Casimir bounds for Fe₈Mn as a polyhedron of 4 triangles, 2 quadrilaterals and 2 pentagons

Sites 1…6, 8, 9 are Fe³⁺ (s = 5/2); site 7 is Mn³⁺ (s = 2). H = Σ J Sᵢ·Sⱼ over 15 bonds (model values, cm⁻¹):
J = 40 on 1–2, 1–5, 2–3, 3–4, 4–5, 4–9, 5–6, 6–8, 8–9
J = 30 on 1–7, 2–7, 3–7, 6–7, 7–8, 7–9
Bound E₀, the lowest of its 8,398,080 energies, by splitting H into solvable pieces.

Bounds, including those in the coupled state's steps, are rounded outwards (lower ones down, upper ones up). Gaps, the slack and its shares come from the printed numbers.

If H is a sum of pieces, E₀ is at least the sum of their lowest eigenvalues. S(A) sums the spins on the sites A, so S(A)² = Σ s(s+1) + 2Σ Sᵢ·Sⱼ. Two such spins of sizes a and b, coupled to c (written a ⊗ b → c), have S(A)·S(B) = [c(c+1) − a(a+1) − b(b+1)]/2. Images are under the 4 symmetries generated by (1 3)(4 5)(6 9) and (1 6)(2 8)(3 9).

Minimizing each bond, E₀ ≥ −9×40×(5/2)×(5/2 + 1) − 6×30×2×(5/2 + 1) = −4410. That would need S₇·S(1,2,3,6,8,9) = −6×7 = −42, below its minimum −32.

A star is a site with some of its neighbours. A linear program shares the couplings among stars:
  10 S₇·S(1,2,3,6,8,9) ≥ −10×2×(15 + 1) = −320
  20 S₁·S(2,5,7) ≥ −20×(5/2)×(7 + 1) = −400; likewise S₃·S(2,4,7), S₆·S(5,7,8) and S₉·S(4,7,8)
  20 S₂·S(1,3,7) ≥ −20×(5/2)×(7 + 1) = −400; likewise S₈·S(6,7,9)
  20 S₄·S(3,5,9) ≥ −20×(5/2)×(15/2 + 1) = −425; likewise S₅·S(1,4,6)
Pairs in several pieces get their full J: 2×20 = 40 on 1–2, 1–5, 4–5; 20 + 10 = 30 on 1–7, 2–7 (and pairs equivalent by symmetry). So E₀ ≥ −320 − 4×400 − 2×400 − 2×425 = −3570. No weights do better: ⟨Sᵢ·Sⱼ⟩ = −7.5 on 1–2, 2–3, 6–8, 8–9; −7 on 1–5, 3–4, 4–9, 5–6; −5.5 on 1–7, 3–7, 6–7, 7–9; −5 on 2–7, 7–8; −7.25 on 4–5 obeys all such inequalities at this energy. But it makes S(1,2,7)² = 23.5 + 2×(−7.5 − 5.5 − 5) = −12.5, below its minimum 0.

Adding triangles:
  15 S₁·S(2,5,7) ≥ −15×(5/2)×(7 + 1) = −300; likewise S₃·S(2,4,7), S₆·S(5,7,8) and S₉·S(4,7,8)
  20 S₄·S(3,5,9) ≥ −20×(5/2)×(15/2 + 1) = −425; likewise S₅·S(1,4,6)
  5 S₁·S(2,5) ≥ −5×(5/2)×(5 + 1) = −75; likewise S₃·S(2,4), S₆·S(5,8) and S₉·S(4,8)
  7.5 S(1,2,7)² ≥ 0; likewise S(2,3,7)², S(6,7,8)² and S(7,8,9)²
  5 S₂·S(1,3) ≥ −5×(5/2)×(5 + 1) = −75; likewise S₈·S(6,9)
Pairs in several pieces get their full J: 2×15 + 2×5 = 40 on 1–2; 20 + 15 + 5 = 40 on 1–5; 2×15 = 30 on 1–7, 2–7; 2×20 = 40 on 4–5 (and pairs equivalent by symmetry). Subtract the squares' s(s+1) terms, 60×8.75 + 30×6 = 705. So E₀ ≥ −4×300 − 2×425 − 4×75 − 2×75 − 705 = −3205. Bicliques such as S(1,3)·S(2,7) gain nothing.

S(A)², S(B)² and S(A)·S(B) commute, so mixed pieces are solvable too, bonded or not:
  −10 S(4,5)·S(2,7,8) + 11.6 S(4,5)² + 1.2 S(2,7,8)² is least at 3 ⊗ 7 → 10: −10×21 + 11.6×12 + 1.2×56 = −3.6
  30 S₁·S(2,5,7) + 6 S(2,5,7)² is least at 5/2 ⊗ 6 → 7/2: 30×(−17.5) + 6×42 = −273 [4 images]
  −7 S(2,7)·S(4,5) + 1.8 S(2,7)² + 4.2 S(4,5)² is least at 9/2 ⊗ 3 → 15/2: −7×13.5 + 1.8×24.75 + 4.2×12 = 0.45 [2 images]
  10 S₁·S(2,5) + 2.5 S(2,5)² is least at 5/2 ⊗ 5 → 5/2: 10×(−15) + 2.5×30 = −75 [4 images]
  −2.4 S₂·S₈ ≥ −2.4×(5/2)×(5/2) = −15
Pairs in several pieces get their full J: 30 + 10 = 40 on 1–2, 1–5; 12 + 5 − 7 − 10 = 0 on 2–4; 2×12 + 3.6 + 2.4 = 30 on 2–7; 2.4 − 2.4 = 0 on 2–8; 23.2 + 2×8.4 = 40 on 4–5; 2×12 − 2×7 − 10 = 0 on 4–7 (and pairs equivalent by symmetry). Subtract the squares' s(s+1) terms, 114×8.75 + 28.8×6 = 1170.3. So E₀ ≥ −3.6 − 4×273 + 2×0.45 − 4×75 − 15 − 1170.3 = −2580.

Any state's mean energy bounds E₀ from above. A collinear state with 2, 4, 5, 7, 8 down frustrates 2–7, 4–5, 7–8 and gives −8×250 − 4×150 + 2×150 + 250 = −2050. In a coupled state Sᵢ acts as gᵢS(A) (projection theorem), with g = 1 at first. Joining A to B adds the energy K times the product S(A)·S(B), where K = Σ J gᵢgⱼ over the bonds between them:
  Align S(1,6) to 5: g = 1/2.
  Align S(2,7,8) to 7: g = 2/7 for s = 2 and 5/14 for s = 5/2, inner bonds 2×30×5 = 300.
  Align S(3,9) to 5: g = 1/2.
  S(1,6) with S₅, 5 ⊗ 5/2 → 5/2: product (8.75 − 30 − 8.75)/2 = −15, K = 2×40×(1/2) = 40, energy −600; g scales by (30 − 15)/8.75 = 12/7 and −5/7.
  S(1,5,6) with S(2,7,8), 5/2 ⊗ 7 → 9/2: product (24.75 − 8.75 − 56)/2 = −20, K = 2×40×(5/14)×(6/7) + 2×30×(2/7)×(6/7) = 1920/49, energy −38400/49; g scales by (8.75 − 20)/24.75 = −5/11 and 16/11.
  S(1,2,5,6,7,8) with S₄, 9/2 ⊗ 5/2 → 7: product (56 − 24.75 − 8.75)/2 = 11.25, K = 40×(25/77) = 1000/77, energy 11250/77; g scales by (24.75 + 11.25)/56 = 9/14 and 5/14.
  S(1,2,4…8) with S(3,9), 7 ⊗ 5 → 2: product (6 − 56 − 30)/2 = −40, K = 2×40×(180/539)×(1/2) + 2×40×(5/14)×(1/2) + 2×30×(144/539)×(1/2) = 19220/539, energy < −1426.34.
So E₀ ≤ 300 − 600 − 38400/49 + 11250/77 − 1426.34 < −2363.9, with S = 2.

method | certified E₀ | relative gap to −2489.9
15 bonds | ≥ −4410.0 | 77%
+ 89 stars | ≥ −3570.0 | 43%
+ 4 triangles | ≥ −3205.0 | 29%
+ 4 bicliques | ≥ −3205.0 | 29%
12 pieces as above | ≥ −2580.0 | 3.6%
best mixed pieces found (0.2 s) | ≥ −2569.0 | 3.2%
SDP, ⟨O†O⟩ ≥ 0 for O linear in the spins (13 moments, <0.1 s) | ≥ −2972.7 | 19%
SDP, O quadratic (204 moments, 0.2 s) | ≥ −2508.3 | 0.74%
collinear | ≤ −2050.0 | 18%
coupled | ≤ −2363.9 | 5.1%
matrix-product state (80 multiplets kept, S = 1, 2 s) | ≤ −2489.9 | 0

Uncertified ⟨Sᵢ·Sⱼ⟩, averaged over images, in the matrix-product state (coupled state in brackets): −6.86 (−6.40) on 1–2, −6.39 (−7.32) on 1–5, −5.05 (−5.12) on 1–7, 4.69 (5.00) on 2–7, −1.16 (3.65) on 4–5. The last split's slack, −2489.9 + 2580 = 90.1, divides among its pieces by how far their means in that state (from unrounded correlations) exceed their minima:
piece | mean | minimum | share with images
30 S₁·S(2,5,7) + 6 S(2,5,7)² | −264.2 | −273 | 39%
10 S₁·S(2,5) + 2.5 S(2,5)² | −68.9 | −75 | 27%
−10 S(4,5)·S(2,7,8) + 11.6 S(4,5)² + 1.2 S(2,7,8)² | 14.4 | −3.6 | 20%
−7 S(2,7)·S(4,5) + 1.8 S(2,7)² + 4.2 S(4,5)² | 5.4 | 0.45 | 11%
−2.4 S₂·S₈ | −12.3 | −15 | 3%